Exactly solvable pieces for the SU(3) Heisenberg model on a 1/4-depleted body-centred cubic lattice, J = (2/3, 1)

SU(3) spins, each with three colours, sit on an infinite body-centred cubic lattice with 1/4 of its sites removed. Its 3D cell has six sites (A1, A2, B1, B2, C1, C2), and B1(1,0,0) is B1 shifted by (1,0,0) cells. Each cell's 16 bonds form two symmetry classes:
class 1, J₁ = 2/3: A1–B1, A1–B1(1,0,0), A1–B2, A1–B2(−1,0,0), A2–B1(0,0,1), A2–B1(1,0,1), A2–B2(0,1,1), A2–B2(−1,1,1) (making sheets)
class 2, J₂ = 1: A1–C1, A1–C1(1,0,0), A1–C2, A1–C2(−1,0,0), A2–C1, A2–C1(1,0,0), A2–C2, A2–C2(−1,0,0) (making one-dimensional strands)
H = Σ J Pᵢⱼ counts each bond once, and Pᵢⱼ swaps two sites' colours. Bound the ground-state energy per site, e.

Decimal bounds are rounded outwards (lower ones down, upper ones up). Gaps and percentages come from the printed numbers.

Let pₖ be the mean of ⟨P⟩ over class k. The classes have 4/3 and 4/3 bonds per site, so e = (8/9)p₁ + (4/3)p₂. An operator inequality on a small piece, averaged over its symmetry copies, constrains p₁ and p₂ in any state. Minimizing e under such constraints gives a lower bound. A piece's sites are numbered as listed. The sum C of all swaps within a set equals Σ (column − row) over the boxes of its Young diagram, which has at most three rows, and subsets' diagrams combine by the Littlewood–Richardson rule. Diagrams are given by row lengths, in the order of the C terms.

Single bonds allow −1 ≤ p₁, p₂ ≤ 1, so e ≥ −20/9, with the optimum p = (−1, −1).

Stars.
(a) On the four-arm star {A1, C1, C2, C1(1,0,0), C2(−1,0,0)}, P₁₂+P₁₃+P₁₄+P₁₅ = C(1…5) − C(2…5) has minimum −2, at [2,2,1] [2,2] (C = −2, 0) and [3,1,1] [3,1] (C = 0, 2), and next −1, at [4,1] [4] (C = 5, 6). Its four bonds of class 2 give 4p₂ ≥ −2, which the last optimum's −4 violates.
(b) On the eight-arm star {A1, B1, B2, C1, C2, B1(1,0,0), B2(−1,0,0), C1(1,0,0), C2(−1,0,0)}, P₁₂+P₁₃+P₁₄+P₁₅+P₁₆+P₁₇+P₁₈+P₁₉ = C(1…9) − C(2…9) has minimum −2, at [4,4,1] [4,4] (C = 6, 8), [5,3,1] [5,3] (C = 8, 10), [6,2,1] [6,2] (C = 12, 14) and others, and next −1. Its bonds 1–2, 1–3, 1–6, 1–7 (class 1) and 1–4, 1–5, 1–8, 1–9 (class 2) give 4p₁ + 4p₂ ≥ −2, which the last optimum's −8 violates.
By (a) and (b), e = (1/9)(4p₂) + (2/9)(4p₁ + 4p₂) ≥ −2/9 − 4/9 = −2/3, now at p = (0, −1/2).

Complete multipartite pieces.
(c) On the square {A1, A2, C1, C2} (opposite corners first), P₁₃+P₁₄+P₂₃+P₂₄ = C(1…4) − C(3,4) − C(1,2) has minimum −2, at [2,1,1] [2] [1,1] (C = −2, 1, −1) and [2,2] [2] [2] (C = 0, 1, 1), up to swapping like groups of sites, and next 0, for example at [2,1,1] [1,1] [1,1] (C = −2, −1, −1). Its four bonds of class 2 give 4p₂ ≥ −2, which the last optimum's −2 just meets.
They gain nothing, as p = (0, −1/2) still satisfies all 5 inequalities kept for these pieces. The others aren't listed here.

Trial states give upper bounds.
A group of n sites, antisymmetrized in n colours, has P = −1 inside. Between groups of n and m sites with s colours in common, ⟨P⟩ = s/(nm).
Colour {A1, B1, C2} with 1,2,3 and {A2, C1, B2(0,1,1)} with 1,2,3, and repeat in every cell. Then p₁ = (2 × (−1) + 6 × 1/3)/8 = 0 and p₂ = (2 × (−1) + 6 × 1/3)/8 = 0, so e ≤ 0.
Random colours have e = 20/27, and the trial state gains 20/27 on that.

Each row keeps the pieces above it, except in the last column. Gaps run from the exact fractions above to the 0 of the trial state, relative to that gain.
pieces added | inequalities kept for these pieces (the strongest for each left side) | e ≥ | gap | e ≥ from these and single bonds
single bonds | 4 | −2.2223 | 300% | −2.2223
stars | 7 | −0.6667 | 90% | −0.6667
complete multipartite pieces | 5 | −0.6667 | 90% | −1.1112
The last column also rests on:
  4p₁ ≥ −2, from equal weights on the square {A1, A1(1,0,0), B2, B1(1,0,0)} (opposite corners first)
  for complete multipartite pieces, e = (1/3)(4p₂) + (2/9)(4p₁) ≥ −2/3 − 4/9 = −10/9
Of the inequalities kept in all rows together, eight aren't printed above, as no bound in the table needs them.

So −0.6667 ≤ e ≤ 0.0000. The trial state leaves slack 2 in (a) and 2 in (b). Multiplied by 1/9 and 2/9, that is 33% and 67% of the gap of 2/3. With e ≤ 0, single bonds and the lettered inequalities force p₁ ≤ 0.750; −0.500 ≤ p₂ ≤ 0.667.

With unweighted pieces alone, the bound depends on the number of colours as follows:
colours | inequalities that decide | e ≥
2 | 4p₂ ≥ −1 (four-arm star); 4p₁ + 4p₂ ≥ −1 (eight-arm star) | −1/3
3 | 4p₂ ≥ −2 (four-arm star); 4p₁ + 4p₂ ≥ −2 (eight-arm star) | −2/3
4 | 4p₁ + 4p₂ ≥ −3 (eight-arm star); 8p₂ ≥ −4 (complete bipartite graph of 2 + 4 sites) | −8/9
5 | 4p₁ + 4p₂ ≥ −4 (eight-arm star); 8p₂ ≥ −6 (complete bipartite graph of 2 + 4 sites) | −11/9
6 | p₂ ≥ −1 (bond); 4p₁ + 4p₂ ≥ −5 (eight-arm star) | −14/9
8 | p₂ ≥ −1 (bond); 4p₁ + 4p₂ ≥ −7 (eight-arm star) | −2